CH₃ torsion in 2-methylbenzothiazole: the A–E splitting

The CH₃ group of 2-methylbenzothiazole (SMILES Cc1nc2ccccc2s1) turns about its C–C bond. In cm⁻¹, on 2π-periodic functions,

H = −5.34 d²/dφ² + V, V = 103(1 − cos 3φ)/2 − 13(1 − cos 6φ)/2.

V was fitted to MP2/def2-TZVP energies along a relaxed scan, and F = 5.34 comes from the reduced moment of inertia; the rounded numbers define H.

H mixes the waves exp(imφ) only within a class of m modulo 3. Let E_A and E_E be the lowest levels for m ≡ 0 and m ≡ 1, and bound δ = E_E − E_A. All claims are about this model, not about experiment.

Bounds, including derived ones, are rounded outwards (lower ones down, upper ones up). Widths, ratios and the difference of two Ritz values come from the printed numbers.

With c = cos 3φ, V = 38.5 − 51.5c + 13c² ≥ 0. The positive function exp(bc) has local energy Hψ/ψ = V + 48.06(bc − b²(1 − c²)). At b = 0.47 that is 27.88355 − 28.9118c + 23.61645c², least at c = 0.612, so by Barta's inequality both levels are at least 19.03.

In plane waves the diagonal is 5.34m² + 45, and m is coupled to m ± 3 by −25.75 and to m ± 6 by 3.25. For E_E keep the 3 waves m = −2, 1, 4, whose diagonal entries are 66.36, 50.34, 130.44. The lowest eigenvector of this block is about (0.534, 0.824, 0.190), and gives E_E ≤ 27.75.

Since V ≥ 0 and E_E ≤ 27.8, on the omitted waves H − E_E is at least the diagonal matrix 5.34m² − 27.8, which is 105.7 at m = −5, 233.86 at m = 7, 313.96 at m = −8 and 506.2 at m = 10, and larger beyond. Eliminating them (a Schur complement) therefore takes at most Σₘ H_am H_mb/(5.34m² − 27.8) from the block, as a matrix in a and b. The corners lose 25.75²/105.7 + 3.25²/313.96 = 6.3067 at m = −2 and 25.75²/233.86 + 3.25²/506.2 = 2.8562 at m = 4; the off-diagonal entries beside them lose −0.792 and −0.358, and the diagonal loses 0.145 at m = 1. With 26.43 subtracted from its diagonal, the lowered block has the positive pivots 33.62, 5.239, 0.037. So E_E ≥ 26.43.

Keeping more waves of least |m| in each class gives:

waves | E_A | E_E | δ | width/final δ | time
1 | [−389, 45] | ≤ 50.4 | no bound | – | 2 ms
3 | [25.723, 26.110] | [26.43, 27.75] | [0.3, 2.1] | 1.7 | 9 ms
5 | [25.81286, 25.81363] | [26.85954, 26.86009] | [1.0459, 1.0473] | 0.0013 | 10 ms
7 | [25.812922, 25.812956] | [26.859598, 26.859695] | [1.04664, 1.04678] | 0.00013 | 30 ms
9 | [25.812924, 25.812925] | [26.859605, 26.859606] | [1.046680, 1.046682] | 1.9×10⁻⁶ | 50 ms

With 1 wave the omitted floor, 21.36 at |m| = 2, is not above the rounded upper bound 50.4, so E_E has no Schur bound. Barta's bound misses E_A by 6.8, or 6.5 times δ, and the Schur bound overtakes it with 3 waves. The two levels' brackets separate with 3 waves. The difference of two Ritz values is no bound: with 1 wave it is 5.4. For 2-methylbenzothiazole the splitting is 31.378 to 31.379 GHz, 0.196 of the free rotor's value 5.34 cm⁻¹.

Changing one thing at a time:

change | waves | E_A | δ | lower end/1.046680
CD₃ (F = 2.72) | 9 | [18.894, 18.895] | [0.1047, 0.1048] | 0.100
CT₃ (F = 1.85) | 11 | [15.577, 15.578] | [0.01923, 0.01924] | 0.0184
cos 6φ term dropped | 7 | [31.174, 31.175] | [0.949837, 0.949900] | 0.907
coefficient 103 lowered to 88 | 7 | [22.691, 22.692] | [1.395, 1.397] | 1.33
coefficient 103 raised to 120 | 9 | [29.022, 29.023] | [0.7605, 0.7606] | 0.727

Without the term in cos 6φ H is Mathieu's operator with q = 103/48.06 ≈ 2.14315. The deep-well formula 288.36·√(2/π)·q^(3/4)·exp(−4√q) gives 1.167, which is 1.23 times the certified 0.949837.

Gaps and ratios use the printed bounds unless stated. Intermediate decimals and uncertified values are each rounded from full precision. The final splitting is the row with 9 waves.